Relaxation rate of a kinetically constrained three-state chain

In equilibrium the sites of an infinite chain independently hold 0, 1 or 2, with probabilities 1/4, 1/2 and 1/4. Site i is redrawn at rate 1 in the surroundings 0·0, 1·2, 2·0, 2·1 and at rate 2 in the surroundings 0·1, 1·1 (the dot is site i), and is frozen otherwise. Bound the generator's gap Δ.

All bounds are rounded outwards (lower ones down, upper ones up). The percentage width comes from the printed bounds.

Minus the generator is H = Σhᵢ, where hᵢ = g(1 − average over site i), and the rate g depends on the context, which is written with a dot for that site. A site with 1 on its right is always mobile, so that string can spread to free any site, and only constants are invariant.

On 2 free sites (in parentheses) between fixed ones, the slowest blocks of H are
2(00,01,02,10,11,20,21,22)0: [[6,−2,−1,−2,0,−1,0,0], [−1,5,−1,0,−2,0,−1,0], [−1,−2,3,0,0,0,0,0], [−1,0,0,2,0,−1,0,0], [0,−1,0,0,2,0,−1,0], [−1,0,0,−2,0,6,−2,−1], [0,−1,0,0,−2,−1,5,−1], [0,0,0,0,0,−1,−2,3]]/4, characteristic polynomial x(2x − 1)(2x − 3)(x − 2)(8x² − 16x + 7)(2x² − 4x + 1), eigenvalues 0, (2 − √2)/2, 1/2, (4 − √2)/4, (4 + √2)/4, …
2(00,01,10,11,12,20,21)2: [[3,0,−2,0,0,−1,0], [0,3,0,−2,0,0,−1], [−1,0,5,−2,−1,−1,0], [0,−1,−1,4,−1,0,−1], [0,0,−1,−2,3,0,0], [−1,0,−2,0,0,3,0], [0,−1,0,−2,0,0,3]]/4, characteristic polynomial x(x − 1)²(8x² − 16x + 7)(2x² − 4x + 1), eigenvalues 0, (2 − √2)/2, (4 − √2)/4, 1 (×2), (4 + √2)/4, …

Upper bounds. A test function Σₓe^(ikx)uₓ gives Δ ≤ f/S, its Dirichlet form over its variance, per site. Below, [w] is 1 where the string w occurs and 0 elsewhere. For u = [222] at k = 0, f sums probability × rate × |change|² over one direction of each move that contributes: 1(2→0)22 1/128 × 1/4 × 1; 1(2→1)22 1/128 × 1/2 × 1; 22(2→0)0 1/256 × 1/4 × 1; 22(2→0)1 1/128 × 1/4 × 1; 22(2→1)0 1/256 × 1/2 × 1; 22(2→1)1 1/128 × 1/2 × 1. S is the Fourier sum of the covariances at all distances. The best few distinct bounds from each length of string, with k the best multiple of π/2 or π/3 for each u:
u | mean | covariance at distance 0, 1, … | k | S | f | Δ ≤
[0] | 1/4 | 3/16 | 0 | 3/16 | 27/128 | 9/8
[20] | 1/16 | 15/256, −1/256 | 0 | 13/256 | 13/256 | 1
[22] | 1/16 | 15/256, 3/256 | 0 | 21/256 | 15/256 | 5/7
[120] | 1/32 | 31/1024, −1/1024, −1/1024 | π/2 | 33/1024 | 13/512 | 26/33
[222] | 1/64 | 63/4096, 15/4096, 3/4096 | 0 | 99/4096 | 15/1024 | 20/33
Optimizing u on 1, 2, 3, 4, 5 sites (2, 6, 18, 54, 162 parameters, 0.08 s) gives Δ ≤ 9/8, 0.678, 0.477, 0.396, 0.350 at k = 0.

Lower bounds. Let εₘ be the least nonzero level of m consecutive terms with the worst fixed boundary. Terms more than 1 apart commute, so their products are ≥ 0, and ‖h‖ ≤ 2. Squaring the block and adding its translates, as Knabe did, then gives Δ ≥ (mεₘ − 2)/(m − 1), which no length below makes positive. More flexibly, a semidefinite program makes Σᵢⱼhᵢhⱼ/(m − |i − j|) − γΣhᵢ/m + Y⊗1 − 1⊗Y ≥ 0 on the block, where Y acts on the excited states of m − 1 terms, within each class of strings that they connect. Over all translates Y cancels and only distant products are missing, so H² ≥ γH and Δ ≥ γ.
m | largest matrix | εₘ ≥ | that boundary | unknowns in Y | γ | seconds
2 | 9 | 0.2928 | 2…0 | 18 | fails (≈ −0.24) | 0.02
3 | 27 | 0.1149 | 2…0 | 255 | 0.0186 | 0.08
4 | 81 | 0.1088 | 2…2 | 2934 | 0.0579 | 6
5 | 243 | 0.0922 | 2…2 | – | not run | 0.2

What mattered at m = 3. Each version of that inequality is limited by a worst block state (uncertified), whose products at distance 0, 1, … add up to about the best γ, in units of its energy. With Y = 0 it has 21, 52, 27% of its energy on successive terms (averaged over degenerate states), whereas Y forces equal shares.
version | % of its energy in the leading contexts | products by distance | γ
Y = 0 | 0·0: 28, 1·2: 26, 2·0: 23, 1·1: 11, the rest: 12 | 1.203, −1.600, 0.026 | none
no products beyond distance 1 | 1·2: 33, 2·0: 25, 0·0: 23, 2·1: 7, the rest: 12 | 1.125, −1.271 | none
full | 1·2: 40, 2·0: 22, 0·0: 20, 2·1: 9, the rest: 9 | 1.0946, −1.1371, 0.0612 | 0.0186

So 0.0579 ≤ Δ ≤ 0.350, a width of 83% of the upper bound.